Ground state of 24 particles with the inverse-cube repulsion 1/r³ on a cone

24 identical classical particles lie on the cone z = 2ρ, ρ ≤ 1 (ρ is the distance from the z axis). Each of the 276 pairs adds v = 1/r³, with r the straight-line distance. Enclose the lowest energy E₀ over all configurations.

Bounds are rounded outwards (lower ones down, upper ones up). Gaps come from the printed bounds.

The tangent in r² at r = 1.81 gives v ≥ 0.4216 − 0.077215r² (rounded outwards). All points lie in a ball of squared radius 1.5625, so Σ_pairs r² ≤ 900, and E₀ ≥ 46. A regular 24-gon at ρ = 1 has the distances 0.261, 0.518, 0.765, 1, 1.218, 1.414, 1.587, 1.732, 1.848, 1.932, 1.983, 2. Unrounded, they give v = 56.2, 7.21, 2.23, 1.00, 0.554, 0.354, 0.250, 0.192, 0.159, 0.139, 0.128, 0.125, so E₀ ≤ 1644.

The best of 600 numerical descents (point group C1), with its particles grouped by place on the meridian, and with distances and energies from the unrounded positions:
particles | ρ | z | azimuths φ (°) | nearest r | Σv within
1 | 0 | 0 | – | 0.511 | 0
1 | 0.228 | 0.457 | 102 | 0.511 | 0
1 | 0.358 | 0.715 | 296 | 0.593 | 0
3 | 0.44 to 0.49 | 0.89 to 0.98 | 24 118 206 | 0.59 to 0.61 | 7.81
7 | 0.69 to 0.76 | 1.39 to 1.51 | 13 65 116 168 220 271 322 | 0.6 to 0.64 | 35.49
11 | 1 | 2 | 0 33 66 99 133 166 198 231 263 296 328 | 0.55 to 0.56 | 76.76
Pairs between rows add 180.40. The total, verified and rounded up, gives E₀ ≤ 300.5.

Let K(x, x′) = Σ_m K_m(s, s′) cos m(φ − φ′), s being the place on the meridian. If each K_m is a positive semidefinite form in a few functions of s, then Σ_ij K, with i = j included, is a sum of squares. Subtracting it and sharing the one-body terms among the pairs gives E₀ ≥ 276 min [v − 2K(x, x′) + W(x) + W(x′)] with W = −K(x, x)/23. With functions adapted to the trial configuration above, a semidefinite program picks K at sampled positions, and the minimum is then bounded rigorously on small cells that cover all positions. Its dual, the relaxed optimum, is a pair distribution that no configuration need have. The table gives its (uncertified) particle count and mean z in zones cut midway between the rows above. Gaps are relative to 24a|v′(a)| = 408, with a = 0.561 the median nearest distance.
functions for m = 0, 1, … | relaxed optimum | lower bound | gap | seconds
5 3 1 1 | 1.41 at ≈0, 0.06 at 0.36, 0.26 at 0.71, 5.14 at 1.08, 0.55 at 1.25, 16.58 at 1.99 | 160 | 34% | 6.1
6 4 3 2 1 1 | 1.49 at 0.01, 0.22 at 0.49, 1.72 at 0.74, 1.26 at 0.88, 5.68 at 1.35, 13.63 at 2 | 239.3 | 15% | 6.2
9 6 5 4 3 2 2 1 | 0.99 at ≈0, 1.3 at 0.52, 0.43 at 0.67, 2.95 at 0.93, 6.46 at 1.42, 11.87 at 2 | 289.4 | 2.7% | 7.3
12 9 8 7 6 5 4 3 3 2 1 1 | 1 at ≈0, 1.42 at 0.5, 0.44 at 0.7, 3.48 at 0.95, 6.7 at 1.45, 10.96 at 2 | 298.4 | 0.51% | 18
13 12 11 10 9 7 7 6 5 4 3 3 2 1 1 1 | 1 at ≈0, 1.33 at 0.49, 0.77 at 0.73, 3.16 at 0.95, 6.75 at 1.45, 10.99 at 2 | 298.9 | 0.39% | 41

A harmonic costs nothing on a thin ring where its own sum vanishes. On the trial's largest row, the unrounded angles give Σ_ij cos m(φ − φ′) = 0.01, 3×10⁻⁵, 0.01, 0.01, 0.0008, 0.002, 0.05, 0.04, 4×10⁻⁵, 0.78, 118.67, 1.17, 0.004, 0.19 for m = 1 to 14. Of the best kernel's gap of 1.6 (with shares from unrounded values), 21% is the trial's Σ_ij K, led by m = 3 (4%), m = 1 (4%) and m = 0 (4%). Passing from sampled positions to whole cells loses 57%, and the rest is pairs above the minimum.

The number n of particles with z < 1.1875 is 6 in the trial and 6.26 in the best kernel's relaxed optimum. Once n is fixed, pairs with two, one or no particles there can have separate minima. For n = 6 a new kernel gives 15 × 1.0217 + 108 × 1.0773 + 153 × 1.0963 ≥ 299.4. One more kernel is made for n = 0 to 5 together and one for n = 7 to 24 together (113 s in all), and each n takes the best bound from any kernel, the earlier ones included:
n | E, at least
0 to 3 | 305.7
4 | 303.5
5 | 301.0
6 | 299.4
7 | 299.3
8 | 300.1
9 to 24 | 300.8
Bounds above 300.5 rule out all but n = 6 to 8 for a ground state. In all, 299.3 ≤ E₀ ≤ 300.5, a gap of 0.29% against the tangent's 62%.